Partition function of an Ising antiferromagnet on a 2×3×3 cubic block

Spins σ = ±1 on sites a to r have H = −ΣJσσ′ over 33 bonds.
J = −1: ab, ac, ag, bd, bh, cd, ce, ci, df, dj, ef, ek, fl, gh, gi, gm, hj, hn, ij, ik, io, jl, jp, kl, kq, lr, mn, mo, np, op, oq, pr, qr
Bound ln Z at kT = 2.

Bounds are rounded outwards (lower ones down, upper ones up), and the gaps between them come from the printed numbers.

As a trial state, keep only the tree ag, bh, cd, dj, ef, fl, gh, hj, hn, ij, jl, jp, kl, mn, op, pr, qr. Correlations multiply along it, with t = tanh(1/2) = 0.4621, so the other bonds' J⟨σσ⟩ are: ab via gh, t³; ac via ghjd, t⁵; bd via hj, t³; ce via djlf, t⁵; ci via dj, t³; df via jl, t³; ek via fl, t³; gi via hj, t³; gm via hn, t³; ik via jl, t³; io via jp, t³; kq via ljpr, t⁵; lr via jp, t³; mo via nhjp, t⁵; np via hj, t³; oq via pr, t³. Gibbs–Bogoliubov adds (12t³ + 4t⁵)/T to 18 ln 2 + 17 ln cosh(1/2), so ln Z ≥ 15.152. Retuning the tree's correlations gives 17.616, with jp moving most, to −0.99.

If a random tree contains each bond with probability ρ, then H is the mean of tree models with couplings J/ρ, and convexity bounds ln Z from above. With the two trees
ac, bd, bh, cd, df, ef, ek, gh, gm, hn, ij, io, jl, kq, op, oq, pr
ab, ag, ce, ci, dj, fl, gh, gi, hj, ik, jp, kl, lr, mn, mo, np, qr
equally likely, ln Z ≤ 18 ln 2 + 16 ln cosh(1) + ln cosh(1/2) ≤ 19.538. Over all 49,766,400 spanning trees, ρ is the effective resistance: 2/5 on ij; 331/720 on ci, dj, gi, hj, ik, io, jl, jp; 17/36 on cd, gh, kl, op; about 0.55 on ac, ag, bd, bh, ce, df, ek, fl, gm, hn, kq, lr, mo, np, oq, pr; 407/720 on ab, ef, mn, qr. The unrounded values give 19.504.

Any n sites can hold Σρ ≤ n − 1, and within that limit the best ρ evens out |J|/ρ. The densest part is the whole graph, with Σ|J| = 33 for 17 tree bonds. So ln Z ≤ 18 ln 2 + 17 ln cosh(33/34) ≤ 19.474, whatever the signs.

Splitting Z by the relative signs of some spins merges them into one, which feels the sum of their fields. Each line bounds one branch's ln Z with its own best ρ, after any constant ΣJσσ′/T among the merged spins.
a = i: field −b − 2c − 2g − j − k − o; 17 ln 2 + 16 ln cosh(33/32) ≤ 19.1081
a = −i: field −b + j + k + o; 17 ln 2 + 16 ln cosh(29/32) ≤ 17.6126
a = i = d: field −2b − 3c − f − 2g − 2j − k − o; 16 ln 2 + ln cosh(3/2) + 4 ln cosh(9/8) + 10 ln cosh(21/20) ≤ 18.7978
a = i = −d: field −c + f − 2g − k − o; 16 ln 2 + ln cosh(1) + 13 ln cosh(12/13) + ln cosh(1/2) ≤ 16.5387
a = −i = d: field −2b − c − f + k + o; 16 ln 2 + ln cosh(1) + 14 ln cosh(25/28) ≤ 16.4904
a = −i = −d: field c + f + 2j + k + o; 16 ln 2 + ln cosh(1) + 9 ln cosh(17/18) + 4 ln cosh(7/8) + ln cosh(1/2) ≤ 16.5418
The table sums Z over these branches and those of further splits, giving each its own retuned tree for the lower bound. The spins are picked greedily for the upper bound, in an untimed search. Gaps are relative to ln Z − 18 ln 2, which by enumeration is 5.579.
spins merged | ln Z ≥ | ln Z ≤ | gap | time
ai | 17.822 | 19.311 | 27% | 0.2 s
aid | 17.849 | 19.067 | 22% | 0.3 s
aidl | 17.887 | 18.836 | 17% | 0.5 s
aidlq | 17.927 | 18.613 | 12% | 0.9 s
aidlqh | 17.957 | 18.486 | 9.5% | 2 s
aidlqhp | 17.987 | 18.277 | 5.2% | 3 s
aidlqhpe | 18.022 | 18.166 | 2.6% | 4 s

Of 20 rings of 4 bonds, none is frustrated. Enumeration gives the levels −33 (×2), −27 (×16), −25 (×24), −23 (×36), … and ln Z = 18.056. Bethe's choice ρ = 1 gives 16.440, which the bounds already show to be too low. At other temperatures, without branching, ln Z is bounded as follows.
T | tree ≥ | exact | reweighted ≤
8 | 12.61 | 12.74 | 12.98
4 | 13.06 | 13.59 | 14.41
1 | 33.71 | 33.72 | 34.04
1/2 | 66.69 | 66.69 | 66.71